Bottom of the lowest band, from local energies, in a body-centred cubic lattice with space group I4̄3m

A particle in the infinite continuum has H = −∇² + V, where

V = 0.8 C₁ − 2 C₂
C₁ = cos 2x + cos 2y + cos 2z
C₂ = sin 2x sin y sin z + cyclic

Lengths are in units of a/2π and energies of (2πħ/a)²/2m, for a cube of side a. Reciprocal vectors G = (h, j, l) have integer entries with h + j + l even, and |G|² = h² + j² + l². Bound the least energy E₀, which is measured from V's mean. “+ cyclic” adds the two images, under x → y → z → x, of all the terms before it in its sum.

Bounds are rounded outwards (lower ones down, upper ones up). Percentages come from the printed numbers.

Term by term V ≥ −(0.8×3 + 2×3) = −8.4, and subdividing the cell proves V ≥ v = −5.33. To improve on E₀ ≥ −5.33, write H = (∇ + ∇S)†·(∇ + ∇S) + ε, with S real and periodic. Here ε = V + ∇²S − |∇S|² is the local energy of exp(−S). The first term is nonnegative and annihilates exp(−S), so min ε ≤ E₀ ≤ max ε (Barta).

Build S from C₁ and C₂. Each symmetrized wave C below has −∇²C = tC, so its coefficient in ∇Cᵢ·∇Cⱼ is that in CᵢCⱼ times (tᵢ + tⱼ − t)/2.

wave | t | size at most
C₁ | 4 | 3
C₂ | 6 | 3
C₃ = cos(x + y) + cos(x − y) + cyclic | 2 | 6
C₄ = cos 2x cos y cos z + cyclic | 6 | 3
C₅ = cos(2x + 2y) + cos(2x − 2y) + cyclic | 8 | 6
C₆ = cos 3x cos y + cos 3x cos z + cyclic | 10 | 6
C₇ = cos 3x cos 2y cos z + cos 3x cos y cos 2z + cyclic | 14 | 6
C₈ = sin 3x sin 2y sin z + sin 3x sin y sin 2z + cyclic | 14 | 6
C₉ = cos 4x + cos 4y + cos 4z | 16 | 3
C₁₀ = sin 4x sin y sin z + cyclic | 18 | 3
C₁₁ = cos(3x + 3y) + cos(3x − 3y) + cyclic | 18 | 6
C₁₂ = cos 4x cos 2y + cos 4x cos 2z + cyclic | 20 | 6
C₁₃ = cos 3x cos 3y cos 2z + cyclic | 22 | 3
C₁₄ = cos 4x cos 2y cos 2z + cyclic | 24 | 3

C₁² = 3/2 + C₅ + (1/2) C₉, so |∇C₁|² = 6 − 2 C₉
C₁C₂ = −C₂ + (1/2) C₈ + (1/2) C₁₀, so ∇C₁·∇C₂ = −2 C₂ − C₈ − 2 C₁₀
C₂² = 3/8 + (1/8) C₃ − (1/4) C₁ − (1/4) C₄ + (1/16) C₅ − (1/4) C₆ + (1/4) C₇ − (1/8) C₉ + (1/8) C₁₁ + (1/8) C₁₂ − (1/4) C₁₃ − (1/8) C₁₄, so |∇C₂|² = 9/4 + (5/8) C₃ − C₁ − (3/4) C₄ + (1/8) C₅ − (1/4) C₆ − (1/4) C₇ + (1/4) C₉ − (3/8) C₁₁ − (1/2) C₁₂ + (5/4) C₁₃ + (3/4) C₁₄

For S = s₁C₁ + s₂C₂, ε has mean −6 s₁² − 2.25 s₂², and its terms include C₁ times 0.8 − 4 s₁ + s₂² and C₂ times −2 − 6 s₂ + 4 s₁s₂.

The coefficients 0.2 and −1/3 would make ∇²S cancel V. Tuned for a term-by-term estimate, S = 0.099 C₁ − 0.28 C₂ gives
ε = −0.235206 + 0.4824 C₁ − 0.43088 C₂ − 0.049 C₃ + 0.0588 C₄ − 0.0098 C₅ + 0.0196 C₆ + 0.0196 C₇ − 0.05544 C₈ + 0.000002 C₉ − 0.11088 C₁₀ + 0.0294 C₁₁ + 0.0392 C₁₂ − 0.098 C₁₃ − 0.0588 C₁₄.
The waves add up to at most 5.0516 in size, so E₀ ≥ −5.287.

Tuned for the true minimum, S = 0.16 C₁ − 0.29 C₂ gives
ε = −0.342825 + 0.2441 C₁ − 0.4456 C₂ − 0.0525625 C₃ + 0.063075 C₄ − 0.0105125 C₅ + 0.021025 C₆ + 0.021025 C₇ − 0.0928 C₈ + 0.030175 C₉ − 0.1856 C₁₀ + 0.0315375 C₁₁ + 0.04205 C₁₂ − 0.105125 C₁₃ − 0.063075 C₁₄.
At (π/2, π/2, π/2), ε ≈ −1.489, and subdivision proves −1.510 ≤ ε ≤ 0.49 everywhere.

Since min ε is concave in S, it can be maximized numerically, and then proved by subdivision. The listed waves join S in order of their terms' sizes in the last ε above. The shortfall is measured from the upper end of −0.639 ≤ E₀ ≤ −0.638, which Ritz's method and a Schur complement give in 732 fully symmetric functions (the ground state is positive, so it has that symmetry).

waves in S | rounded coefficients of C₁, C₂ | E₀ ≥ | relative shortfall | time
C₁ and C₂ | 0.16, −0.28 | −1.509 | 137% | 0.3 s
+ C₈, C₁₀ | 0.18, −0.29 | −1.237 | 94% | 6.5 s
+ C₃, C₁₂, C₁₃ | 0.20, −0.36 | −0.894 | 40% | 0.7 s
+ C₄, C₅, C₆, C₇, C₉, C₁₁, C₁₄ | 0.22, −0.36 | −0.773 | 21% | 0.8 s

Add one wave to C₁ and C₂ and optimize again, for six of the twelve others. C₃ with a rounded coefficient of −0.035 gives E₀ ≥ −1.214 (removing 34% of the shortfall), C₄ with −0.029 gives −1.463 (5.3%), C₈ with −0.012 gives −1.251 (30%), C₁₀ with −0.018 gives −1.354 (18%) and C₁₂ with 0.0053 gives −1.313 (23%). C₁₃ removes little or nothing.

Second-order perturbation theory gives −0.8²×(3/2)/4 − 2²×(3/8)/6 ≈ −0.4900, which is provably too high, by about 23% of |E₀|.